A one-dimensional mixture of two Bose gases and three Fermi gases with contact repulsion

Spinless particles fill an infinite line, with ħ = 1, total density 1 and pair potentials λc δ(x − x′). We bound the ground-state energy per particle, E, at λ = 0.02, 0.2, 0.5 and 2.

Species | Density | Mass | c with A | c with B | c with C | c with D | c with E
A (boson) | 0.3 | 1 | 3 | 3 | 1 | 3 | 4
B (boson) | 0.2 | 1 | 3 | 4 | 1 | 3 | 2
C (fermion) | 0.1 | 4 | 1 | 1 | – | 1 | 0
D (fermion) | 0.2 | 2 | 3 | 3 | 1 | – | 1
E (fermion) | 0.2 | 1 | 4 | 2 | 0 | 1 | –

Bounds on E and e(γ) are rounded outwards (lower ones down, upper ones up). Gaps come from the printed numbers.

A Lieb–Liniger gas of density n, inverse mass μ and coupling g has the energy density μn³e(γ)/2, with γ = g/(μn). Here e rises from γ at weak coupling to π²/3, and is enclosed from its integral equation, at the unrounded γ. The lowest state of any symmetry is bosonic, so this is a lower bound for any set of species that share μ and g. Split H into such pieces, where the μ's of those that hold a species add to at most its 1/mass, and the g's of those that hold a pair to at most its λc. The pieces' energies add to a lower bound. Like fermions never meet, so their coupling counts as ∞.

λ | Piece | n | μ | g | γ | e(γ) ≥ | Energy
0.02 | ABCD | 0.8 | 0.052 | 0.02 | 0.481 | 0.3541 | 0.00471
0.02 | ABDE | 0.9 | 0.038 | 0.02 | 0.585 | 0.4168 | 0.00577
0.02 | ABD | 0.7 | 0.048 | 0.02 | 0.595 | 0.4230 | 0.00348
0.02 | BE | 0.4 | 0.022 | 0.02 | 2.27 | 1.141 | 0.00080
0.02 | C | 0.1 | 0.198 | ∞ | ∞ | 3.289 | 0.00033
0.02 | D | 0.2 | 0.362 | ∞ | ∞ | 3.289 | 0.00476
0.02 | E | 0.2 | 0.94 | ∞ | ∞ | 3.289 | 0.01237
So E ≥ 0.0322. Unused coupling: AE 0.06.
0.2 | ABCD | 0.8 | 0.224 | 0.2 | 1.12 | 0.6946 | 0.0398
0.2 | ABDE | 0.9 | 0.22 | 0.2 | 1.01 | 0.6440 | 0.0516
0.2 | ABE | 0.7 | 0.45 | 0.2 | 0.635 | 0.4459 | 0.0344
0.2 | BD | 0.4 | 0.056 | 0.185 | 8.26 | 2.170 | 0.0039
0.2 | B | 0.2 | 0.05 | 0.015 | 1.50 | 0.8622 | 0.0002
0.2 | C | 0.1 | 0.026 | ∞ | ∞ | 3.289 | 0.00004
0.2 | E | 0.2 | 0.33 | ∞ | ∞ | 3.289 | 0.0043
So E ≥ 0.134. Unused coupling: AD 0.2, AE 0.4, BD 0.015.
0.5 | ABCD | 0.8 | 0.234 | 0.5 | 2.67 | 1.261 | 0.0755
0.5 | ABDE | 0.9 | 0.266 | 0.5 | 2.09 | 1.080 | 0.1047
0.5 | ABE | 0.7 | 0.5 | 0.5 | 1.43 | 0.8327 | 0.0714
0.5 | C | 0.1 | 0.016 | ∞ | ∞ | 3.289 | 0.00003
0.5 | E | 0.2 | 0.234 | ∞ | ∞ | 3.289 | 0.0031
So E ≥ 0.254. Unused coupling: AD 0.5, AE 1, BB 0.5, BD 0.5.
2 | ABCD | 0.8 | 0.2 | 2 | 12.5 | 2.461 | 0.1260
2 | ABDE | 0.9 | 0.298 | 2 | 7.46 | 2.092 | 0.2272
2 | ABE | 0.7 | 0.5 | 2 | 5.71 | 1.878 | 0.1610
2 | B | 0.2 | 0.002 | 2 | 5000 | 3.287 | 0.00003
2 | C | 0.1 | 0.05 | ∞ | ∞ | 3.289 | 0.0001
2 | D | 0.2 | 0.002 | ∞ | ∞ | 3.289 | 0.00003
2 | E | 0.2 | 0.202 | ∞ | ∞ | 3.289 | 0.0027
So E ≥ 0.517. Unused coupling: AD 2, AE 4, BD 2.

From above, a group of species shares one Lieb–Liniger wavefunction, with μ averaged over its particles and g over its pairs. Groups that overlap are independent, and add the mean field λc n n′ for each two of their species. Separate domains divide the line; n is then the density inside one, and its energy is weighted by its share.

λ | Group | Domain (share) | n | μ | g | γ | e(γ) ≤ | Energy
0.02 | AB | 1 (1) | 0.5 | 1 | 0.0632 | 0.126 | 0.1084 | 0.00678
0.02 | C | 1 (1) | 0.1 | 0.25 | ∞ | ∞ | 3.290 | 0.00041
0.02 | D | 1 (1) | 0.2 | 0.5 | ∞ | ∞ | 3.290 | 0.00658
0.02 | E | 1 (1) | 0.2 | 1 | ∞ | ∞ | 3.290 | 0.01316
Mean field adds 0.01460, so E ≤ 0.0416.
0.2 | A | 1 (0.3) | 1 | 1 | 0.6 | 0.600 | 0.4259 | 0.0639
0.2 | B | 2 (0.7) | 2/7 | 1 | 0.8 | 2.80 | 1.299 | 0.0106
0.2 | C | 2 (0.7) | 1/7 | 0.25 | ∞ | ∞ | 3.290 | 0.0008
0.2 | D | 2 (0.7) | 2/7 | 0.5 | ∞ | ∞ | 3.290 | 0.0134
0.2 | E | 2 (0.7) | 2/7 | 1 | ∞ | ∞ | 3.290 | 0.0269
Mean field adds 0.0800, so E ≤ 0.196.
0.5 | AB | 1 (0.53) | 50/53 | 1 | 1.58 | 1.67 | 0.9316 | 0.2073
0.5 | C | 2 (0.47) | 10/47 | 0.25 | ∞ | ∞ | 3.290 | 0.0019
0.5 | D | 2 (0.47) | 20/47 | 0.5 | ∞ | ∞ | 3.290 | 0.0298
0.5 | E | 2 (0.47) | 20/47 | 1 | ∞ | ∞ | 3.290 | 0.0596
Mean field adds 0.0638, so E ≤ 0.363.
2 | AB | 1 (0.56) | 25/28 | 1 | 6.32 | 7.08 | 2.052 | 0.4090
2 | CD | 2 (0.44) | 15/22 | 5/12 | ∞ | ∞ | 3.290 | 0.0956
2 | E | 2 (0.44) | 5/11 | 1 | ∞ | ∞ | 3.290 | 0.0680
Mean field adds 0.1818, so E ≤ 0.755.

Method | λ = 0.02 | λ = 0.2 | λ = 0.5 | λ = 2
E ≥, pieces of one species (0.04 s per λ) | 0.0235 | 0.040 | 0.053 | 0.068
E ≥, pieces of up to two species (0.1 s) | 0.0275 | 0.078 | 0.133 | 0.219
E ≥, pieces of up to three species (0.3 s) | 0.0303 | 0.116 | 0.214 | 0.415
E ≥, pieces of up to four species (0.3 s) | 0.0322 | 0.134 | 0.254 | 0.517
E ≥, pieces of up to five species (0.3 s) | 0.0322 | 0.134 | 0.254 | 0.517
E ≤, all independent | 0.0418 | 0.223 | 0.509 | 1.889
E ≤, one group | 1.3571 | 1.358 | 1.358 | 1.358
E ≤, all apart | 0.2239 | 0.465 | 0.654 | 0.993
E ≤, best grouping | 0.0416 | 0.196 | 0.363 | 0.755
best gap/upper bound | 23% | 32% | 30% | 32%